The transverse-field Ising model on a 12-site fragment of the triangular lattice, at Γ = 1

With Pauli matrices on 12 sites, H = C − Γ Σ Xᵢ and C = Σ J ZᵢZⱼ over 19 bonds:
J = 2 on 2–6, 3–8, 5–6, 5–10, 7–8, 7–11
J = 1 on 1–5, 2–7, 3–7, 4–5, 6–10, 6–11, 8–9, 8–12
J = −1 on 1–4, 2–3, 6–7, 9–12, 10–11
Bound the lowest energy E₀.

Bounds are rounded outwards (lower ones down, upper ones up), and the values g(b) are rounded down before they are summed. Errors come from the printed bounds.

C is least, −17, in 18 configurations, such as {2,3,5,8,10,11} down, which frustrates 3–8, 5–10. So −17 − 12×1 = −29 ≤ E₀ ≤ −17. Give each site half of its bonds' energy, of size at most ½Σ|J|. Xᵢ anticommutes with that, so E₀ ≥ −4×√(1² + 1²) − 4×√(1² + 2²) − 2×√(1² + 3²) − 2×√(1² + 3.5²) ≥ −28.206. That ignores frustration. Sharing out only 0.4C, and bounding the rest by C's minimum, E₀ ≥ −0.6×17 − 4×√(1² + 0.4²) − 4×√(1² + 0.8²) − 2×√(1² + 1.2²) − 2×√(1² + 1.4²) ≥ −26.196.

No off-diagonal element is positive, so E₀ ≥ min Hψ/ψ over configurations, for any ψ > 0 (Barta). Take ψ = r^(C/2) with r = 0.734. If flipping site i raises C by 2bᵢ, then Hψ/ψ = Σ g(bᵢ) with g(b) = −b/2 − 0.734ᵇ, which is at least −3.615 at b = 7, −3.157 at 6, −2.714 at 5, −2.291 at 4, −1.896 at 3, −1.539 at 2, −1.234 at 1, −1 at 0, −0.863 at −1, −0.857 at −2, −1.029 at −3, −1.446 at −4, −2.194 at −5, −3.395 at −6, −5.213 at −7. The worst configuration at each value of C:
C | configurations | down spins of the worst | Hψ/ψ
−17 | 18 | {2,3,5,8,10,11} | 2g(7) + 2g(4) + 6g(2) + 2g(0) ≥ −23.046
−15 | 2 | {1,4,6,8,10,11} | 2g(6) + 8g(2) + 2g(1) ≥ −21.094
−13 | 120 | {1,4,6,7} | 2g(7) + 2g(4) + 3g(2) + 4g(0) + g(−2) ≥ −21.286
−11 | 32 | {1,4,6,8,10} | 2g(6) + g(3) + 6g(2) + g(0) + g(−2) + g(−3) ≥ −20.33
−9 | 272 | {1,4,6,7,8,11} | g(5) + 2g(4) + 6g(2) + g(−1) + g(−2) + g(−4) ≥ −19.696
−7 | 192 | {2,5,6,8,11} | g(6) + g(3) + 6g(2) + 2g(0) + g(−2) + g(−5) ≥ −19.338
−5 | 360 | {2,3,8,11} | g(7) + g(4) + 4g(2) + g(1) + 3g(0) + g(−4) + g(−6) ≥ −21.137
−3 | 528 | {2,3,5,7,8,11} | g(6) + g(3) + 5g(2) + g(0) + 3g(−2) + g(−7) ≥ −21.532
−1 | 508 | {2,5} | g(6) + g(3) + 4g(2) + 2g(0) + g(−2) + g(−3) + g(−4) + g(−6) ≥ −19.936
1 | 652 | {1,4,6,10} | g(6) + g(3) + 3g(2) + 3g(0) + 2g(−2) + g(−6) + g(−7) ≥ −22.992
3 | 360 | {2,5,10} | g(5) + 4g(2) + 2g(0) + g(−2) + g(−3) + 2g(−4) + g(−6) ≥ −19.043
5 | 352 | {3,7,9} | g(4) + g(3) + g(2) + 4g(0) + 3g(−2) + g(−6) + g(−7) ≥ −20.905
7 | 272 | {2,11} | 2g(2) + 2g(1) + 4g(0) + 2g(−4) + 2g(−6) ≥ −19.228
9 | 224 | {3,7,8} | 3g(2) + 2g(0) + g(−1) + 3g(−2) + g(−4) + g(−6) + g(−7) ≥ −20.105
11 | 120 | {2} | g(2) + 4g(0) + g(−1) + 2g(−2) + g(−3) + g(−4) + 2g(−6) ≥ −17.381
13 | 48 | {1,4,5,6,10} | g(2) + 4g(0) + g(−1) + 2g(−2) + g(−4) + 2g(−6) + g(−7) ≥ −21.565
15 | 18 | {} | 4g(0) + 4g(−2) + 2g(−5) + 2g(−6) ≥ −18.606
17 | 18 | {1,2,4,5,6,10} | 4g(0) + 2g(−2) + 2g(−4) + 2g(−5) + 2g(−6) ≥ −19.784
So Barta's bound is E₀ ≥ −23.046.

The eigenvector certifies −20.95439 ≤ E₀ ≤ −20.95438. It has mean X ≈ 0.51, and weight ≈ 0.61 on the 18 minima of C. Optimized Barta and Rayleigh bounds, with sizes counted after symmetry, and errors from that upper end relative to the 3.95438 that it gains below −17:
  log ψ ∝ C (1 parameter): −23.038 (53%) and −20.491 (12%)
  a weight per bond (9 parameters, 0.1 s): −21.563 (15%) and −20.694 (6.6%)
  + ZᵢZⱼ at distance 2 (17 parameters, 0.2 s): −21.251 (7.5%) and −20.866 (2.2%)
  + all ZᵢZⱼ (26 parameters, 0.1 s): −21.214 (6.6%) and −20.893 (1.6%)
  + any function of each bᵢ (35 parameters, 0.5 s): −21.097 (3.6%) and −20.930 (0.62%)
Minimizing ⟨H⟩ subject only to ⟨O†O⟩ ≥ 0 needs no enumeration. It gives −22.204 (32%; 83 moments) with O spanned by 1 and single Paulis, −21.680 (18%; 202 moments) with bond ZZ too and −20.985 (0.77%; 1333 moments, 1 s) with all bond strings.

The two simple lower bounds at other fields, each retuned, with wC shared out among the sites and the rest bounded by C's minimum:
Γ | w | anticommutation ≥ | r | Barta ≥ | E₀ ≤
0.25 | 0.1 | −19.30 | 0.59 | −18.10 | −17.61
3 | 1 | −44.78 | 0.8614 | −41.78 | −39.22
10 | 1 | −123.07 | 0.9518 | −121.96 | −120.92